Kambe's coupling scheme for a Heisenberg magnet on a graph of seven sites and 15 bonds

Site i has spin sᵢ and spin vector Sᵢ (ħ = 1). Find the lowest eigenvalue E₀, and the fields h at which the magnetization jumps when −hΣᵢ Sᵢᶻ is added, for
  (a) H = S₁·S₂ + S₁·S₃ + S₁·S₄ + S₁·S₅ + 2S₁·S₇ − S₂·S₄ − S₂·S₅ + 2S₂·S₇ − S₃·S₄ − S₃·S₅ + 2S₃·S₇ + 3S₄·S₅ + 2S₄·S₇ + 2S₅·S₇ + 2S₆·S₇, with all spins 1/2
  (b) H = 2S₁·S₂ + 2S₁·S₃ + 2S₁·S₄ + 2S₁·S₅ + S₁·S₇ + 2S₂·S₄ + 2S₂·S₅ + S₂·S₇ + 2S₃·S₄ + 2S₃·S₅ + S₃·S₇ + 2S₄·S₅ + S₄·S₇ + S₅·S₇ + S₆·S₇, with spin 3/2 on sites 1, 4, 5 and 7; 1/2 on sites 2, 3 and 6
  (c) H = 4S₁·S₂ + 4S₁·S₃ + 4S₁·S₄ + 4S₁·S₅ + 3S₁·S₇ − 2S₂·S₄ − 2S₂·S₅ + 3S₂·S₇ − 2S₃·S₄ − 2S₃·S₅ + 3S₃·S₇ + 6S₄·S₅ + 3S₄·S₇ + 3S₅·S₇ + 3S₆·S₇, with all spins 1

(a) Let A = S₂ + S₃, B = S₄ + S₅, C = A + B, D = S₁ + C, F = D + S₆, S = F + S₇. Then
  H = 3S₄·S₅ − A·B + S₁·C + 2F·S₇ = (1/2)A² + 2B² − C² + (1/2)D² − F² + S² − 27/8.
These squares commute, a group of spin p has the square p(p + 1), and only the triangle rule ties their spins. For each spin of each group, keep the least sum of the terms within it, with the spins of its two parts that reach it:
  For A, spin 0 gives 0; 1 gives 1
  For B, spin 0 gives 0; 1 gives 4
  For C, spin 0 from (0, 0) gives 0; 1 from (1, 0) gives 1 − 2 = −1; 2 from (1, 1) gives 1 + 4 − 6 = −1
  For D, spin 1/2 from (1/2, 1) gives −1 + 3/8 = −5/8; 3/2 from (1/2, 1) gives −1 + 15/8 = 7/8; 5/2 from (1/2, 2) gives −1 + 35/8 = 27/8
  For F, spin 0 from (1/2, 1/2) gives −5/8; 1 from (1/2, 1/2) gives −5/8 − 2 = −21/8; 2 from (3/2, 1/2) gives 7/8 − 6 = −41/8; 3 from (5/2, 1/2) gives 27/8 − 12 = −69/8
  For S, spin 1/2 from (1, 1/2) gives −21/8 + 3/4 = −15/8; 3/2 from (2, 1/2) gives −41/8 + 15/4 = −11/8; 5/2 from (3, 1/2) gives −69/8 + 35/4 = 1/8; 7/2 from (3, 1/2) gives −69/8 + 63/4 = 57/8

So E₀ = −15/8 − 27/8 = −21/4, at total spin 1/2. Minimizing each square separately would give −81/4, 286% too low. The slopes of the lower convex hull of the last line are the fields: the magnetization jumps to 3/2 at h = 1/2, to 5/2 at h = 3/2 and to 7/2 at h = 7.

(b) With the same groups,
  H = 2S₄·S₅ + 2A·B + 2S₁·C + F·S₇ = −A² + D² − (1/2)F² + (1/2)S² − 105/8.
The least partial sums are
  For A, spin 0 gives 0; 1 gives −2
  For B, spin 0 gives 0; 1 gives 0; 2 gives 0; 3 gives 0
  For C, spin 0 from (1, 1) gives −2; 1 from (1, 0) gives −2; 2 from (1, 1) gives −2; 3 from (1, 2) gives −2; 4 from (1, 3) gives −2
  For D, spin 1/2 from (3/2, 1) gives −2 + 3/4 = −5/4; 3/2 from (3/2, 0) gives −2 + 15/4 = 7/4; 5/2 from (3/2, 1) gives −2 + 35/4 = 27/4; 7/2 from (3/2, 2) gives −2 + 63/4 = 55/4; 9/2 from (3/2, 3) gives −2 + 99/4 = 91/4; 11/2 from (3/2, 4) gives −2 + 143/4 = 135/4
  For F, spin 0 from (1/2, 1/2) gives −5/4; 1 from (1/2, 1/2) gives −5/4 − 1 = −9/4; 2 from (3/2, 1/2) gives 7/4 − 3 = −5/4; 3 from (5/2, 1/2) gives 27/4 − 6 = 3/4; 4 from (7/2, 1/2) gives 55/4 − 10 = 15/4; 5 from (9/2, 1/2) gives 91/4 − 15 = 31/4; 6 from (11/2, 1/2) gives 135/4 − 21 = 51/4
  For S, spin 1/2 from (1, 3/2) gives −9/4 + 3/8 = −15/8; 3/2 from (1, 3/2) gives −9/4 + 15/8 = −3/8; 5/2 from (1, 3/2) gives −9/4 + 35/8 = 17/8; 7/2 from (2, 3/2) gives −5/4 + 63/8 = 53/8; 9/2 from (3, 3/2) gives 3/4 + 99/8 = 105/8; 11/2 from (4, 3/2) gives 15/4 + 143/8 = 173/8; 13/2 from (5, 3/2) gives 31/4 + 195/8 = 257/8; 15/2 from (6, 3/2) gives 51/4 + 255/8 = 357/8

So E₀ = −15/8 − 105/8 = −15, at total spin 1/2. Minimizing each square separately would give −35, 133% too low. The magnetization jumps to 3/2 at h = 3/2, to 5/2 at h = 5/2, to 7/2 at h = 9/2, to 9/2 at h = 13/2, to 11/2 at h = 17/2, to 13/2 at h = 21/2 and to 15/2 at h = 25/2.

(c) With the same groups,
  H = 6S₄·S₅ − 2A·B + 4S₁·C + 3F·S₇ = A² + 4B² − 3C² + 2D² − (3/2)F² + (3/2)S² − 19.
The least partial sums are
  For A, spin 0 gives 0; 1 gives 2; 2 gives 6
  For B, spin 0 gives 0; 1 gives 8; 2 gives 24
  For C, spin 0 from (0, 0) gives 0; 1 from (1, 0) gives 2 − 6 = −4; 2 from (2, 0) gives 6 − 18 = −12; 3 from (2, 1) gives 6 + 8 − 36 = −22; 4 from (2, 2) gives 6 + 24 − 60 = −30
  For D, spin 0 from (1, 1) gives −4; 1 from (1, 2) gives −12 + 4 = −8; 2 from (1, 3) gives −22 + 12 = −10; 3 from (1, 4) gives −30 + 24 = −6; 4 from (1, 4) gives −30 + 40 = 10; 5 from (1, 4) gives −30 + 60 = 30
  For F, spin 0 from (1, 1) gives −8; 1 from (2, 1) gives −10 − 3 = −13; 2 from (2, 1) gives −10 − 9 = −19; 3 from (2, 1) gives −10 − 18 = −28; 4 from (3, 1) gives −6 − 30 = −36; 5 from (4, 1) gives 10 − 45 = −35; 6 from (5, 1) gives 30 − 63 = −33
  For S, spin 0 from (1, 1) gives −13; 1 from (2, 1) gives −19 + 3 = −16; 2 from (3, 1) gives −28 + 9 = −19; 3 from (4, 1) gives −36 + 18 = −18; 4 from (4, 1) gives −36 + 30 = −6; 5 from (4, 1) gives −36 + 45 = 9; 6 from (5, 1) gives −35 + 63 = 28; 7 from (6, 1) gives −33 + 84 = 51

So E₀ = −19 − 19 = −38, at total spin 2. Minimizing each square separately would give −142, 274% too low. The magnetization jumps to 3 at h = 1, to 4 at h = 12, to 5 at h = 15, to 6 at h = 19 and to 7 at h = 23.